Which excitation classes a density-matrix bound needs: methyl isocyanate (CH₃NCO), (8e, 8o)

The model geometry is Cs, with these bond lengths in Å: C1–N 1.41; C2–N 1.19; C2–O 1.16; C1–H1, C1–H3 1.09; C1–H2 1.09. Angles: C2–N–C1 148°, O–C2–N 169°, H2–C1–N 108°, H1–C1–N 111°. Dihedrals: H1–C1–N–C2 −61°, O–C2–N–C1 180°, C2–N–C1–H2 180°. H is the Coulomb Hamiltonian of 8 electrons in the 8 natural orbitals of a ¹A′ CASSCF/cc-pVDZ solution, with 11 inner orbitals (9 a′, 2 a″) kept full. This finite model is defined by its integrals in double precision, and its lower bounds say nothing about the continuum.

Orbitals (Cs labels; main atomic weights):
1 (a′): σ(C1–N, C1–H2); C1 2p 33%, H2 1s 20%, N 2p 20%
2 (a′): σ(C1–N, C1–H2); C1 2p 47%, H2 1s 21%, N 2p 20%
3 (a″): π(C2–N); N 2p 72%, C2 2p 17%
4 (a′): mixed; N 2p 67%, C2 2p 14%
5 (a′): π*(C2–N, C2–O); C2 2p 45%, N 2p 22%, non-valence 15%
6 (a″): π*(C2–N, C2–O); C2 2p 49%, N 2p 24%, non-valence 15%
7 (a′): σ*(C1–N, C1–H2); H2 1s 34%, C1 2s 24%, C1 2p 22%
8 (a′): σ*(C1–N, C1–H2); C1 2p 49%, H2 1s 20%

The determinant Φ with occupations |22220000⟩ lies at −206.8034 hartree. E is H's lowest singlet eigenvalue, in millihartree (mEh) from there, and −E will be called the correlation energy. If operators are sorted by whether each index is filled or empty in Φ, which classes tighten the lower bound?

Energy bounds are rounded outwards (lower ones down, upper ones up). The gaps and percentages that follow come from the printed numbers.

⟨H⟩ is linear in the one- and two-electron density matrices (the moments), so its minimum under conditions that every state obeys is a lower bound, here certified in interval arithmetic. The minimizing moments are called the optimum. With annihilators a, occupations n = a†a and their total N, ⟨B†B⟩ ≥ 0 for any linear combination B of monomials aa (D), a†a† (Q) or a†a (G). For aaa (T1) or a†aa (T2), the three-electron terms cancel in ⟨B†B + BB†⟩ ≥ 0. The moments are spin-invariant, and obey the sum rules ⟨X(N − 8)⟩ = ⟨XS_z⟩ = 0 for X = 1 or a†a.

Full CI (924 ¹A′ functions) gives a state Ψ with the leading weights |22220000⟩ 0.946, |22111100⟩ 0.013, |22202000⟩ 0.0094, |22020200⟩ 0.0087, |11220011⟩ 0.0050, |20220002⟩ 0.0028 and occupations 1.984, 1.980, 1.963, 1.962, 0.038, 0.037, 0.019, 0.017. Ψ proves E ≤ −105.674 and is numerically exact, so a lower bound's gap to that is its own slack. DQG gives E ≥ −113.56 in 0.5 s, a gap of 7.886 mEh, or 7.5% of the correlation energy.

Write o for an annihilator on the filled orbitals 1, 2, 3 and 4, and v for one on the empty 5, 6, 7 and 8. The column Φ has ⟨B†B⟩, or ⟨B†B + BB†⟩, in Φ for a monomial B on distinct spin orbitals. Moments are uncertified. Barring one class of monomials from the B of DQG gives:
class | monomials | Φ | E ≥ without it | factor on the gap
oo (D) | C(8,2) = 28 | 1 | −116.88 | ×1.42
ov (D) | 8×8 = 64 | 0 | −113.77 | ×1.03
vv (D) | C(8,2) = 28 | 0 | −116.89 | ×1.42
o†o† (Q) | C(8,2) = 28 | 0 | −118.01 | ×1.56
o†v† (Q) | 8×8 = 64 | 0 | −113.90 | ×1.04
v†v† (Q) | C(8,2) = 28 | 1 | −118.00 | ×1.56
o†o (G) | 8×8 = 64 | 0 | −180.6 | ×9.50
o†v (G) | 8×8 = 64 | 0 | −528 | ×53.6
v†o (G) | 8×8 = 64 | 1 | −514 | ×51.8
v†v (G) | 8×8 = 64 | 0 | −197.2 | ×11.6

Without vv, the optimum violates D, for example on orbitals 4 [mixed], 5 [π*(C2–N, C2–O)] and 8 [σ*(C1–N, C1–H2)]. Take B₁ = a₄↓a₄↑, B₂ = a₅↓a₅↑ and B₃ = a₈↓a₈↑.
rounded mean of | Ψ | optimum
B₁†B₁ = n₄↑n₄↓ | 0.972 | 0.972
B₂†B₂ = n₅↑n₅↓ | 0.011 | 0.010
B₃†B₃ = n₈↑n₈↓ | 0.004 | 0.003
B₁†B₂ = a†₄↑a†₄↓a₅↓a₅↑ | −0.098 | −0.109
B₁†B₃ = a†₄↑a†₄↓a₈↓a₈↑ | −0.006 | −0.033
B₂†B₃ = a†₅↑a†₅↓a₈↓a₈↑ | 0.001 | −0.005
For B = B₁ + 5B₂ + 4B₃, the last column gives ⟨B†B⟩ = 0.972 + 25×0.010 + 16×0.003 − 10×0.109 − 8×0.033 − 40×0.005 = −0.284, against 0.323 in Ψ.

Without o†o†, the optimum violates Q, for example on orbitals 1 [σ(C1–N, C1–H2)], 4 [mixed] and 5 [π*(C2–N, C2–O)]. Take B₁ = a†₅↑a†₅↓, B₂ = a†₄↑a†₄↓ and B₃ = a†₁↑a†₁↓.
rounded mean of | Ψ | optimum
B₁†B₁ = (1−n₅↑)(1−n₅↓) = 1 − n₅↑ − n₅↓ + n₅↑n₅↓ | 0.973 | 0.972
B₂†B₂ = (1−n₄↑)(1−n₄↓) = 1 − n₄↑ − n₄↓ + n₄↑n₄↓ | 0.010 | 0.012
B₃†B₃ = (1−n₁↑)(1−n₁↓) = 1 − n₁↑ − n₁↓ + n₁↑n₁↓ | 0.004 | 0.004
B₁†B₂ = a₅↓a₅↑a†₄↑a†₄↓ = a†₄↑a†₄↓a₅↓a₅↑ | −0.098 | −0.110
B₁†B₃ = a₅↓a₅↑a†₁↑a†₁↓ = a†₁↑a†₁↓a₅↓a₅↑ | −0.007 | −0.024
B₂†B₃ = a₄↓a₄↑a†₁↑a†₁↓ = a†₁↑a†₁↓a₄↓a₄↑ | 0.001 | −0.005
For B = B₁ + 6B₂ + 5B₃, the last column gives ⟨B†B⟩ = 0.972 + 36×0.012 + 25×0.004 − 12×0.110 − 10×0.024 − 60×0.005 = −0.356, against 0.247 in Ψ.

Without o†v, the optimum violates G, for example on orbitals 3 [π(C2–N)], 4 [mixed] and 5, 6 [π*(C2–N, C2–O)]. Take B₁ = a†₆↑a₃↑, B₂ = a†₆↓a₃↓ and B₃ = a†₄↑a₅↑.
rounded mean of | Ψ | optimum
B₁†B₁ = n₃↑(1−n₆↑) = n₃↑ − n₃↑n₆↑ | 0.981 | 0.910
B₂†B₂ = n₃↓(1−n₆↓) = n₃↓ − n₃↓n₆↓ | 0.981 | 0.910
B₃†B₃ = (1−n₄↑)n₅↑ = n₅↑ − n₄↑n₅↑ | 0.018 | 0.088
B₁†B₂ = a†₃↑a₆↑a†₆↓a₃↓ = −a†₃↑a†₆↓a₆↑a₃↓ | 0.007 | 0.000
B₁†B₃ = a†₃↑a₆↑a†₄↑a₅↑ = −a†₃↑a†₄↑a₆↑a₅↑ | 0.048 | 0.284
B₂†B₃ = a†₃↓a₆↓a†₄↑a₅↑ = −a†₃↓a†₄↑a₆↓a₅↑ | 0.066 | 0.283
For B = B₁ + B₂ − 3B₃, the last column gives ⟨B†B⟩ = 0.910 + 0.910 + 9×0.088 + 2×0.000 − 6×0.284 − 6×0.283 = −0.790, against 1.454 in Ψ.

Now add one three-index class to DQG. An eigenvalue is the least value of a condition's mean square over B with coefficients of norm 1, here at the DQG optimum (– if above −10⁻⁵).
class | monomials | Φ | eigenvalue | E ≥ | gap closed
ooo (T1) | C(8,3) = 56 | 1 | – | −113.56 | 0%
oov (T1) | C(8,2)×8 = 224 | 0 | −0.0046 | −110.55 | 38%
ovv (T1) | 8×C(8,2) = 224 | 0 | −0.0048 | −110.71 | 36%
vvv (T1) | C(8,3) = 56 | 1 | – | −113.56 | 0%
o†oo (T2) | 8×C(8,2) = 224 | 0 | −0.00055 | −113.54 | 0.3%
o†ov (T2) | 8×8×8 = 512 | 0 | −0.0049 | −110.61 | 37%
o†vv (T2) | 8×C(8,2) = 224 | 1 | – | −113.56 | 0%
v†oo (T2) | 8×C(8,2) = 224 | 1 | – | −113.56 | 0%
v†ov (T2) | 8×8×8 = 512 | 0 | −0.0039 | −111.06 | 32%
v†vv (T2) | 8×C(8,2) = 224 | 0 | −0.0011 | −113.54 | 0.3%

Within oov, the DQG optimum violates T1, for example on orbitals 1, 2 [σ(C1–N, C1–H2)] and 7, 8 [σ*(C1–N, C1–H2)]. Take B₁ = a₈↑a₁↓a₁↑ and B₂ = a₇↑a₂↑a₁↓ (braces are anticommutators).
rounded mean of | Ψ | DQG
{B₁†, B₁} = n₁↑n₁↓n₈↑ + (1−n₁↑)(1−n₁↓)(1−n₈↑) = 1 − n₁↑ − n₁↓ − n₈↑ + n₁↑n₁↓ + n₁↑n₈↑ + n₁↓n₈↑ | 0.0071 | 0.0096
{B₂†, B₂} = n₁↓n₂↑n₇↑ + (1−n₁↓)(1−n₂↑)(1−n₇↑) | 0.0041 | 0.0015
{B₁†, B₂} = −[n₁↓ + (1−n₁↓)]a†₁↑a†₈↑a₇↑a₂↑ = −a†₁↑a†₈↑a₇↑a₂↑ | 0.0047 | 0.0050
In the last column the cross term's size exceeds the Cauchy–Schwarz limit √(0.0096×0.0015) = 0.0038. For B = B₁ − 2B₂, ⟨B†B + BB†⟩ = 0.0096 + 4×0.0015 − 4×0.0050 = −0.0044, against 0.0047 in Ψ. Alone, this 2×2 block gives E ≥ −113.47, closing 1.1% of the gap.

Two classes in the same B also bring their cross terms. The best six of the 21 pairs within T1 or T2:
pair | their separate shares | E ≥ | gap closed
o†oo with v†ov | 0.3% and 32% | −109.08 | 57%
o†ov with v†vv | 37% and 0.3% | −109.15 | 56%
oov with ovv | 38% and 36% | −109.34 | 54%
o†ov with v†ov | 37% and 32% | −109.56 | 51%
ooo with ovv | 0% and 36% | −109.73 | 49%
oov with vvv | 38% and 0% | −109.74 | 48%

Across o†oo and v†ov, the DQG optimum violates T2, for example on orbitals 3 [π(C2–N)], 4 [mixed] and 5, 6 [π*(C2–N, C2–O)]. Take B₁ = a†₅↓a₆↑a₄↑ and B₂ = a†₄↓a₄↑a₃↑.
rounded mean of | Ψ | DQG
{B₁†, B₁} = n₄↑(1−n₅↓)n₆↑ + (1−n₄↑)n₅↓(1−n₆↑) = n₅↓ − n₄↑n₅↓ + n₄↑n₆↑ − n₅↓n₆↑ | 0.0206 | 0.0217
{B₂†, B₂} = n₃↑n₄↑(1−n₄↓) + (1−n₃↑)(1−n₄↑)n₄↓ | 0.0064 | 0.0052
{B₁†, B₂} = −[n₄↑ + (1−n₄↑)]a†₄↓a†₆↑a₅↓a₃↑ = −a†₄↓a†₆↑a₅↓a₃↑ | −0.0102 | −0.0117
In the last column the cross term's size exceeds the Cauchy–Schwarz limit √(0.0217×0.0052) = 0.0106. For B = B₁ + 2B₂, ⟨B†B + BB†⟩ = 0.0217 + 4×0.0052 − 4×0.0117 = −0.0043, against 0.0054 in Ψ. Alone, this 2×2 block gives E ≥ −113.50, closing 0.8% of the gap.

Across o†ov and v†vv, the DQG optimum violates T2, for example on orbitals 3 [π(C2–N)], 4 [mixed] and 5, 6 [π*(C2–N, C2–O)]. Take B₁ = a†₆↓a₅↓a₅↑ and B₂ = a†₃↓a₅↓a₄↑.
rounded mean of | Ψ | DQG
{B₁†, B₁} = n₅↑n₅↓(1−n₆↓) + (1−n₅↑)(1−n₅↓)n₆↓ = n₆↓ + n₅↑n₅↓ − n₅↑n₆↓ − n₅↓n₆↓ | 0.0211 | 0.0222
{B₂†, B₂} = (1−n₃↓)n₄↑n₅↓ + n₃↓(1−n₄↑)(1−n₅↓) | 0.0066 | 0.0051
{B₁†, B₂} = [n₅↓ + (1−n₅↓)]a†₃↓a†₅↑a₆↓a₄↑ = a†₃↓a†₅↑a₆↓a₄↑ | 0.0102 | 0.0117
In the last column the cross term's size exceeds the Cauchy–Schwarz limit √(0.0222×0.0051) = 0.0106. For B = B₁ − 2B₂, ⟨B†B + BB†⟩ = 0.0222 + 4×0.0051 − 4×0.0117 = −0.0042, against 0.0067 in Ψ. Alone, this 2×2 block gives E ≥ −113.52, closing 0.5% of the gap.

From the best pair, classes are added according to the eigenvalue that they expose at the last optimum.
added | eigenvalue | spin-adapted operators | E ≥ | gap over −E | DQG gap closed | seconds
o†oo, v†ov | −0.0055 | 280 | −109.08 | 3.2% | 57% | 1
o†vv | −0.0034 | 368 | −107.77 | 2.0% | 73% | 0.8
o†ov | −0.0011 | 560 | −106.741 | 1.0% | 86% | 3.6
v†vv | −0.00034 | 648 | −106.272 | 0.57% | 92% | 4.4
v†oo | −0.00006 | 736 | −106.110 | 0.41% | 94% | 6.2
ooo, oov, ovv, vvv | not calculated | 960 | −106.110 | 0.41% | 94% | 7.5

With 29% of the operators, o†oo and v†ov bring 60% of what all of T1 and T2 bring.